Inner projections for a two-electron quantum dot

Two electrons in ℝ² have H = ½(p₁² + p₂² + r₁² + r₂²) + V in oscillator units, with V = 1/r at distance r. In effective atomic units that is ω = 1. E is the second level with relative angular momentum 1 (a triplet) and an unexcited centre of mass.

Bounds are rounded outwards (lower ones down, upper ones up). Gaps come from the printed numbers.

Write the state as f(r) times the free r exp(−r²/4). On f, H = 3 + K + V, and means ⟨…⟩ have the weight r³ exp(−r²/2). Here Krᵏ = k rᵏ − k(k + 2) rᵏ⁻², so Kr = −3/r + r and Kr² = −8 + 2r². Its levels are 0, 2, 4, 6, … ⟨Krᵏ⟩ = 0 and ⟨r⟩ = μ = (3/2)√(π/2) ≈ 1.879971 give ⟨r⁻¹⟩ = (1/3)μ, ⟨r²⟩ = 4, ⟨r³⟩ = 5μ, ⟨r⁴⟩ = 24 and ⟨r⁵⟩ = 35μ.

Schwarz's inequality gives V ≥ |g⟩⟨g|/⟨g²/V⟩ for any g. Choosing g = (K − ε)f makes this weaker repulsion solvable: it lifts as many of K's levels above ε as the quadratic form G = ⟨fg⟩ + ⟨g²/V⟩ has negative directions. Try f = 1 − (1/4)r², with Kf = 2 − (1/2)r² and 1/V = r:
⟨f²⟩ = ⟨1 − (1/2)r² + (1/16)r⁴⟩ = 1 − 2 + 3/2 = 1/2
⟨rf²⟩ = ⟨r − (1/2)r³ + (1/16)r⁵⟩ = μ − (5/2)μ + (35/16)μ = (11/16)μ.
So G ≈ 1.2925(ε − 2)² − 0.50000(ε − 2), negative from 2.000 to 2.387. Hence E − 3 ≥ 2.386.

At ε = 2.514, one of two levels must be lifted:
f = 1 + 0.68r − 0.54r²
g = −2.04/r + 1.806 − 1.02952r + 0.27756r²
⟨fg⟩ ≈ −0.603609
⟨g²/V⟩ ≈ 0.603386.
G ≈ −0.000223 < 0, so E − 3 ≥ 2.514. Bazley's projection on 2, 3, 4, 8 and 16 of K's eigenfunctions gives 2.437, 2.490, 2.507, 2.5246 and 2.5297.

Building f from the first n of 1, r, r², …, with Rayleigh–Ritz in the same, encloses E − 3. Gaps are relative to V's shift of this level, about 0.532.
n | lower | upper | gap | time
3 | 2.514 | 2.536 | 4.1% | 10 ms
4 | 2.53226 | 2.53239 | 0.024% | 10 ms
6 | 2.53237679 | 2.53237691 | 2.3×10⁻⁵% | 20 ms
8 | 2.53237689607 | 2.53237689638 | 5.8×10⁻⁸% | 30 ms
So 5.53237689607 ≤ E ≤ 5.53237689638.